Order of two Bloch levels at Γ in a simple cubic lattice with space group Pm3̄n

A particle in the infinite continuum has H = −∇² + V, with

V = C₁
C₁ = cos 2x cos y − cos 2x cos z + cyclic

Lengths are in units of a/2π and energies of (2πħ/a)²/2m, for a cube of side a. Reciprocal vectors G = (h, j, l) have integer entries, and |G|² = h² + j² + l².

At Bloch vector k = (0, 0, 0), sector A is even under (x, y, z) → (x, y, −z), and odd under (−x, y, z) and (x + π, z + π, y + π). Sector B is even under (−x, y, z), and odd under (−z + π, y + π, −x + π) and (x + π, −z + π, −y + π). Bound their lowest levels, E_A and E_B, and Δ = E_B − E_A. “+ cyclic” adds the two images, under x → y → z → x, of all the terms before it in its sum.

Bounds are rounded outwards (lower ones down, upper ones up), and each term in a sum's upper bound is rounded up. Percentages and bounds on Δ come from the printed numbers.

Term by term V ≥ −(1×6) = −6, and subdividing the cell proves V ≥ v = −4.01.

Sector A has symmetrized waves of kinetic energy 1, 2, 3, …, of which five are needed.

function | kinetic energy t | mean square
f₁ = sin x | 1 | 1/2
f₂ = sin x cos y − sin x cos z | 2 | 1/2
f₃ = sin x cos 2y cos z − sin x cos y cos 2z | 6 | 1/4
f₄ = sin 2x cos 2y − sin 2x cos 2z | 8 | 1/2
f₅ = sin 3x cos y − sin 3x cos z | 10 | 1/2

C₁f₁ = −(1/2) f₂ + f₃ − (1/2) f₄ + (1/2) f₅
Vf₁ = −0.5 f₂ + f₃ − 0.5 f₄ + 0.5 f₅

So f₁ has energy θ = 1, and squared couplings (after normalization) w₂ = 0.5² = 0.25, w₃ = 1²/2 = 0.5, w₄ = 0.5² = 0.25 and w₅ = 0.5² = 0.25. Orthogonal to f₁, H ≥ t + v ≥ 2 − 4.01 = −2.01. By the Schur complement, any E below −2.01 with Σ w/(t + v − E) ≤ θ − E is a lower bound. At E = −2.1 the sum is 0.25/0.09 + 0.5/4.09 + 0.25/6.09 + 0.25/8.09 ≤ 2.778 + 0.123 + 0.042 + 0.031 = 2.974, and θ − E = 3.1, so E_A ≥ −2.1. Temple's inequality gives nothing from f₁, since −2.01, the bound on the sector's second level, doesn't exceed θ. V averages 0 in f₂, so f₁ + u f₂ has energy (1 − u + 2 u²)/(1 + u²), and u = 0.41 gives E_A ≤ 0.80.

Sector B starts at t = 1, 3, 5, …, of which two are needed.

function | t | mean square
g₁ = cos x + cos y + cos z | 1 | 3/2
g₂ = cos 3x cos y − cos 3x cos z + cyclic | 10 | 3/2

C₁g₁ = (1/2) g₂
Vg₁ = 0.5 g₂

Here θ = 1, and w₂ = 0.5² = 0.25. E must stay below 3 − 4.01 = −1.01. At E = −1.02 the sum is 0.25/7.01 ≤ 0.036, and θ − E = 2.02, so E_B ≥ −1.02. Temple fails, as −1.01 ≤ θ. V averages 0 in g₂, so g₁ + u g₂ has energy (1 + u + 10 u²)/(1 + u²), and u = −0.055 gives E_B ≤ 0.98.

So far −1.82 ≤ Δ ≤ 3.08, which leaves the order open. Now let P project on a sector's n functions of least kinetic energy, listed above or not. Ritz's upper bound ignores the rest. Schur's lower bound keeps the couplings to them, but lowers V to −4.01 among them. Aronszajn's lowers W = V + 4.01 ≥ 0 to WP(PWP)⁻¹PW, and also bounds the second level, which Temple's inequality needs.

sector | n | Ritz (upper) | Schur | Aronszajn | Temple | (upper − best lower)/splitting | time
A | 1 | 1.00 | −2.10 | −2.04 | no bound | 578% | 5 ms
A | 3 | 0.71 | 0.05 | 0.16 | −13.64 | 105% | 5 ms
A | 7 | 0.53 | 0.39 | 0.40 | −0.33 | 25% | 5 ms
A | 16 | 0.453 | 0.441 | 0.442 | 0.331 | 2.1% | 6 ms
A | 37 | 0.44451 | 0.44423 | 0.44424 | 0.43849 | 0.051% | 9 ms
A | 83 | 0.44427242 | 0.44427195 | 0.44427196 | 0.44425323 | 8.7×10⁻⁵% | 19 ms
B | 1 | 1.00 | −1.02 | −1.02 | no bound | 384% | 5 ms
B | 3 | 1.000 | 0.946 | 0.949 | 0.856 | 9.7% | 5 ms
B | 7 | 0.97095 | 0.97039 | 0.97041 | 0.96744 | 0.10% | 5 ms
B | 16 | 0.970576 | 0.970523 | 0.970523 | 0.969955 | 0.010% | 6 ms
B | 37 | 0.97053073 | 0.97053065 | 0.97053065 | 0.97052905 | 1.5×10⁻⁵% | 8 ms

Hence 0.52625823 ≤ Δ ≤ 0.52625877, and A is lower. Among all the levels at this k (uncertified), E_A is shared by bands 4 to 6 and E_B is band 7.

First-order perturbation theory gives Δ = 0, missing the splitting. Second order gives 1 − 0.25/1 − 0.5/5 − 0.25/7 − 0.25/9 ≈ 0.5865 for A, which is provably too high, by about 27% of |Δ|. For B it gives 1 − 0.25/9 ≈ 0.9722, which is provably too high, by about 0.32% of |Δ|.

Against E_B ≈ 0.970531, at n = 7 the Ritz value, 0.970942, is 0.000411 too high and the Schur bound, 0.970395, is 0.000136 too low. The omitted part of the state has mean kinetic energy 16 and mean potential −0.6 (uncertified), where the bound assumes −4.01. Giving every omitted function the least of their kinetic energies, 13, makes the Schur bound 0.970100, which multiplies its error by 3.2. Using the floor −6 instead makes the Schur bound 0.970262, which multiplies its error by 2.0.